Bazley's projection for a perturbed oscillator in three dimensions

(a) A particle in three dimensions has H = −∇² + V with V = V₀ + P, V₀ = 4r² and P = 1/(2(r² + 4)) (ħ²/2m = 1). E₀ is its lowest energy. Bound E₀ from below using only matrix elements of 1/P.
(b) As in (a), with P = 6/(r² + 4).
(c) As in (a), with P = 12/(r² + 4).

Bounds are rounded outwards (lower ones down, upper ones up). Gaps and percentages come from the rounded numbers as printed.

(a) The ground state has no node, so work among radial states. Here ∇²ψ = ψ″ + 2ψ′/r, with weight r².

With V₀ alone the levels are eₙ = 2(4n + 3), so E₀ ≥ 6. As P > 0, Cauchy–Schwarz gives P ≥ Σ|φᵢ⟩(M⁻¹)ᵢⱼ⟨φⱼ| over the first few eigenfunctions, with Mᵢⱼ = (φᵢ, φⱼ/P). This leaves all other levels unmoved. Here 1/P = 2r² + 8. In units of ‖φ₀‖², integrals are averages over e^(−2r²), with ⟨rⁿ⁺²⟩/⟨rⁿ⟩ = (n + 3)/4.

Start with φ₀ = e^(−r²):
  M₀₀ = ⟨8 + 2r²⟩ = 8 + 3/2 = 19/2
The lowest level moves to 6 + 2/19 = 116/19, which is under e₁ = 14 and so bounds E₀.

Add φ₁ = (1 − 4r²/3)e^(−r²), of energy 14 and squared norm 2/3:
  M₀₁ = ⟨8 − 26r²/3 − 8r⁴/3⟩ = 8 − 13/2 − 5/2 = −1
  M₁₁ = ⟨8 − 58r²/3 + 80r⁴/9 + 32r⁶/9⟩ = 8 − 29/2 + 25/3 + 35/6 = 23/3
On this span the operator is diag(e) + M⁻¹diag(‖φ‖²) = [[2632/431, 4/431], [6/431, 6072/431]]. Its characteristic equation 431E² − 8704E + 37080 = 0 has no root below 6.10671, which is under e₂ = 22 and so bounds E₀.

Upper bound. Take ψ = (4 + r²)φ with φ = e^(−6r²/5), where the prefactor cancels the denominator of P. Averaging over the normalized φ², ⟨rⁿ⁺²⟩/⟨rⁿ⟩ = 5(n + 3)/24, so ⟨r²⟩ = 5/8, ⟨r⁴⟩ = 125/192 and ⟨r⁶⟩ = 4375/4608. Then
  norm = ⟨r⁴ + 8r² + 16⟩ = 125/192 + 5 + 16 = 4157/192
  kinetic = ⟨144r⁶/25 + 912r⁴/25 + 1444r²/25⟩ = 175/32 + 95/4 + 361/10 = 10451/160
  potential = ⟨4r⁶ + 32r⁴ + 129r²/2 + 2⟩ = 4375/1152 + 125/6 + 645/16 + 2 = 77119/1152
and E₀ ≤ (10451/160 + 77119/1152)/(4157/192) < 6.10883.

So 6.10671 ≤ E₀ ≤ 6.10883, a gap of 2.0% of the shift that P causes (0.107). Numerically (uncertified) E₀ ≈ 6.106763. On the same scale the lower bounds 6.00000, 6.10526 and 6.10671 miss it by 100%, 1.4% and 0.050%, and the upper by 1.9%.

(b) With V₀ alone the levels are eₙ = 2(4n + 3), so E₀ ≥ 6. Here 1/P = r²/6 + 2/3.

Start with φ₀ = e^(−r²):
  M₀₀ = ⟨2/3 + r²/6⟩ = 2/3 + 1/8 = 19/24
The lowest level moves to 6 + 24/19 = 138/19, which is under e₁ = 14 and so bounds E₀.

Add φ₁ = (1 − 4r²/3)e^(−r²), of energy 14 and squared norm 2/3:
  M₀₁ = ⟨2/3 − 13r²/18 − 2r⁴/9⟩ = 2/3 − 13/24 − 5/24 = −1/12
  M₁₁ = ⟨2/3 − 29r²/18 + 20r⁴/27 + 8r⁶/27⟩ = 2/3 − 29/24 + 25/36 + 35/72 = 23/36
On this span the operator is diag(e) + M⁻¹diag(‖φ‖²) = [[3138/431, 48/431], [72/431, 6490/431]]. Its characteristic equation 431E² − 9628E + 47244 = 0 has no root below 7.27835, which is under e₂ = 22 and so bounds E₀.

Upper bound. Take ψ = (4 + r²)φ with φ = e^(−7r²/6), where the prefactor cancels the denominator of P. Averaging over the normalized φ², ⟨rⁿ⁺²⟩/⟨rⁿ⟩ = 3(n + 3)/14, so ⟨r²⟩ = 9/14, ⟨r⁴⟩ = 135/196 and ⟨r⁶⟩ = 405/392. Then
  norm = ⟨r⁴ + 8r² + 16⟩ = 135/196 + 36/7 + 16 = 4279/196
  kinetic = ⟨49r⁶/9 + 308r⁴/9 + 484r²/9⟩ = 45/8 + 165/7 + 242/7 = 3571/56
  potential = ⟨4r⁶ + 32r⁴ + 70r² + 24⟩ = 405/98 + 1080/49 + 45 + 24 = 9327/98
and E₀ ≤ (3571/56 + 9327/98)/(4279/196) = 62305/8558 < 7.28033.

So 7.27835 ≤ E₀ ≤ 7.28033, a gap of 0.15% of the shift that P causes (1.28). Numerically (uncertified) E₀ ≈ 7.278788. On the same scale the lower bounds 6.00000, 7.26315 and 7.27835 miss it by 100%, 1.2% and 0.034%, and the upper by 0.12%.

(c) With V₀ alone the levels are eₙ = 2(4n + 3), so E₀ ≥ 6. Here 1/P = r²/12 + 1/3.

Start with φ₀ = e^(−r²):
  M₀₀ = ⟨1/3 + r²/12⟩ = 1/3 + 1/16 = 19/48
The lowest level moves to 6 + 48/19 = 162/19, which is under e₁ = 14 and so bounds E₀.

Add φ₁ = (1 − 4r²/3)e^(−r²), of energy 14 and squared norm 2/3:
  M₀₁ = ⟨1/3 − 13r²/36 − r⁴/9⟩ = 1/3 − 13/48 − 5/48 = −1/24
  M₁₁ = ⟨1/3 − 29r²/36 + 10r⁴/27 + 4r⁶/27⟩ = 1/3 − 29/48 + 25/72 + 35/144 = 23/72
On this span the operator is diag(e) + M⁻¹diag(‖φ‖²) = [[3690/431, 96/431], [144/431, 6946/431]]. Its characteristic equation 431E² − 10636E + 59436 = 0 has no root below 8.55164, which is under e₂ = 22 and so bounds E₀.

Upper bound. Take ψ = (4 + r²)φ with φ = e^(−9r²/8), where the prefactor cancels the denominator of P. Averaging over the normalized φ², ⟨rⁿ⁺²⟩/⟨rⁿ⟩ = 2(n + 3)/9, so ⟨r²⟩ = 2/3, ⟨r⁴⟩ = 20/27 and ⟨r⁶⟩ = 280/243. Then
  norm = ⟨r⁴ + 8r² + 16⟩ = 20/27 + 16/3 + 16 = 596/27
  kinetic = ⟨81r⁶/16 + 63r⁴/2 + 49r²⟩ = 35/6 + 70/3 + 98/3 = 371/6
  potential = ⟨4r⁶ + 32r⁴ + 76r² + 48⟩ = 1120/243 + 640/27 + 152/3 + 48 = 30856/243
and E₀ ≤ (371/6 + 30856/243)/(596/27) = 91763/10728 < 8.55360.

So 8.55164 ≤ E₀ ≤ 8.55360, a gap of 0.077% of the shift that P causes (2.55). Numerically (uncertified) E₀ ≈ 8.552209. On the same scale the lower bounds 6.00000, 8.52631 and 8.55164 miss it by 100%, 1.0% and 0.022%, and the upper by 0.055%.